Ground-state conditions on ⟨Z⟩ for the spin-1/2 XY model in a field on a bond-depleted square lattice, J = (1, 0.5, 0.8), h = 1

Spins 1/2 with Pauli matrices X, Y, Z sit on an infinite square lattice with 3/8 of its bonds removed. Its 2D cell has four sites (A, B1, B2, C), and A(1,0) is A shifted by (1,0) cells. Each cell's five bonds form three symmetry classes:
class 1, J₁ = 1: A–A(1,0) (making chains)
class 2, J₂ = 0.5: A–B1, A–B2 (making three-site paths)
class 3, J₃ = 0.8: B1–C, B2–C(0,−1) (making three-site paths)
H = Σ J (XᵢXⱼ + YᵢYⱼ) − h Σ Zᵢ counts each bond once, with h = 1. Bound m(C), the mean of ⟨Z⟩ over the C sites, from both sides, for every periodic state that has the least energy per site, e.

Bounds and ranges are rounded outwards (lower ends down, upper ends up), and a tiny safety margin can shift even round values. Widths and percentages come from the printed numbers.

Let t₁, t₂, t₃ be the means of ⟨XX + YY⟩ over each class and m(A), m(B), m(C) those of ⟨Z⟩ over each letter's sites. Then e = 0.25 t₁ + 0.25 t₂ + 0.4 t₃ − 0.25 m(A) − 0.5 m(B) − 0.25 m(C). Averaged over spin rotations about z, a bond has ⟨XX⟩ = ⟨YY⟩ = t/2. A ground state is stationary, ⟨[H, O]⟩ = 0 for any local O. It is also stable, ⟨P†[H, P]⟩ ≥ 0, as no local operator P can lower its energy (Bratteli–Kishimoto–Robinson). Both conditions are linear in the state, so they survive averaging over symmetries.

Call C site 0 and its neighbours B1, B2(0,1) sites 1 to 2. Then
  [H, X₀]/2i = −Y₀ − 0.8 Z₀Y₁ − 0.8 Z₀Y₂
  [H, Y₀]/2i = X₀ + 0.8 Z₀X₁ + 0.8 Z₀X₂
For P = aX₀ + ibY₀, stability reads a²(m(C) − 0.8 t₃) + 2ab(−1) + b²(m(C) − 0.8 t₃) ≥ 0 for all real a and b. In particular a = ±b gives 2m(C) − 1.6 t₃ − 2 ≥ 0 and 2m(C) − 1.6 t₃ + 2 ≥ 0.
Stationarity of Y₀X₁, with equivalent strings merged and A as site 3, is
  0.8 m(C) − 0.8 m(B) − 0.5 ⟨Y₀Z₁Y₃⟩ + 0.8 ⟨Z₀X₁X₂⟩ = 0.

Any state bounds e from above. These repeat a unit along the given cell vectors, perhaps with commuting or disjoint gates on top, so that interval arithmetic can evaluate them on the infinite lattice.
optimized unit | repeated by | e ≤
eight unentangled spins | (2,0) (0,1) | −1.2039
eight spins with 10 commuting gates exp(−iθSᶻSᶻ), one a bond, in local axes | (2,0) (0,1) | −1.2682
one 16-site cluster | (4,0) (2,−1) | −1.2737
one 16-site cluster joined by two 4-site gates | (4,0) (0,1) | −1.2863

The matrix ⟨P†Q⟩ over any list of operators is positive semidefinite in every state. A ground state averaged over symmetries keeps its energy, so entries can be equated under translations and 4 point operations, and many vanish or coincide by spin symmetries and time reversal. Optimizing over the remaining entries, or moments, is a semidefinite program, whose dual certificate is verified in interval arithmetic. Lists are centred on A, B1 and C, with 1 included, and reach is the sum of an operator's sites' distances from the centre, in bonds. This positivity uses X, Y, Z to reach 3 (75+45+33); H's own bond strings to reach 3 (24+12+8); other Pauli strings on bonds to reach 3 (84+42+28); products of spins two steps apart to reach 2 (126+45+27). Stability uses X, Y, Z to reach 3 (75+45+33); bond strings to reach 1 (36+18+18). The equations come from those short products O of two listed operators whose commutator needs no new moment. Each row minimizes and maximizes m(C), and also e where no trial energy is assumed.
row | constraints | moments | equations | m(C) | width, of the possible 2 | e | seconds for m(C)
1 | positivity, and e at most the unentangled state's | 1093 | 0 | −0.461 to 0.990 | 73% | ≥ −1.3205 | 3
2 | positivity, and e at most the best trial state's | 1093 | 0 | −0.128 to 0.748 | 44% | ≥ −1.3205 | 3
3 | positivity and stationarity, with no trial state | 1093 | 58 | −1.000 to 1.000 | 100% | −1.3195 to 1.3195 | 3
4 | row 3, and stability for P on one site | 1093 | 58 | −0.093 to 1.000 | 55% | −1.3195 to −0.9999 | 4
5 | row 3, and stability for sums of one-site operators | 1188 | 75 | −0.091 to 1.000 | 55% | −1.3195 to −0.9999 | 5
6 | row 5, with bond strings in those sums | 1414 | 126 | −0.060 to 0.995 | 53% | −1.3195 to −1.0273 | 7
7 | row 6 without stationarity | 1414 | 0 | −0.064 to 0.999 | 53% | −1.3204 to −1.0216 | 6
8 | row 6, and e at most the best trial state's | 1414 | 126 | 0.067 to 0.673 | 30% | ≥ −1.3195 | 6
9 | row 8 with longer lists | 3160 | 236 | 0.095 to 0.626 | 27% | ≥ −1.3116 | 47

Row 9 takes X, Y, Z to reach 4 (123+87+75); H's own bond strings to reach 5 (48+28+20); three-spin products to reach 2 (162+27+27) for positivity and X, Y, Z to reach 4 (123+87+75) for stability. The trial energy alone (row 2) leaves a window of 0.876, stability and stationarity alone (row 6) leave 1.055, and together (row 8) they leave 0.606. With no wavefunction at all, the conditions prove e ≤ −1.0273, which is weaker than even the unentangled state.

The rows' certificates aren't printed. Row 9 gives the best lower bound on e, and a trial state the best upper one. So −1.3116 ≤ e ≤ −1.2863, which is 0.0824 to 0.1077 below the unentangled state's −1.2039. Diagonalizing 16 sites with periods (4,0) (0,1) gives an uncertified −1.3162, which the lower bound rules out for the infinite lattice.
The result is 0.095 ≤ m(C) ≤ 0.626, from row 9. The unentangled state has 0.649, which is ruled out, and the best trial state has 0.366. Row 8 also bounds other symmetry-averaged means:
mean | proved range
t₁ | −1.240 to −0.833
t₂ | −0.986 to −0.522
t₃ | −1.372 to −0.583
XX on A–B1(1,0) (2 steps apart) | 0.181 to 0.417
XX on A–C (2 steps apart) | 0.246 to 0.453
XX on A–C(1,0) (3 steps apart) | −0.454 to −0.148

At other fields, row 6 needs no trial state to give:
h | m(C) | e | width of e's range, relative to its lower end
0.25 | −0.184 to 0.369 | −1.1212 to −0.6697 | 40%
0.5 | −0.122 to 0.485 | −1.1653 to −0.7592 | 35%
0.75 | −0.086 to 0.696 | −1.2310 to −0.8642 | 30%
1.25 | 0.223 to 1.000 | −1.4408 to −1.2529 | 13%
1.5 | 0.713 to 1.000 | −1.6102 to −1.5026 | 6.7%
2 | 0.961 to 1.000 | −2.0268 to −1.9999 | 1.3%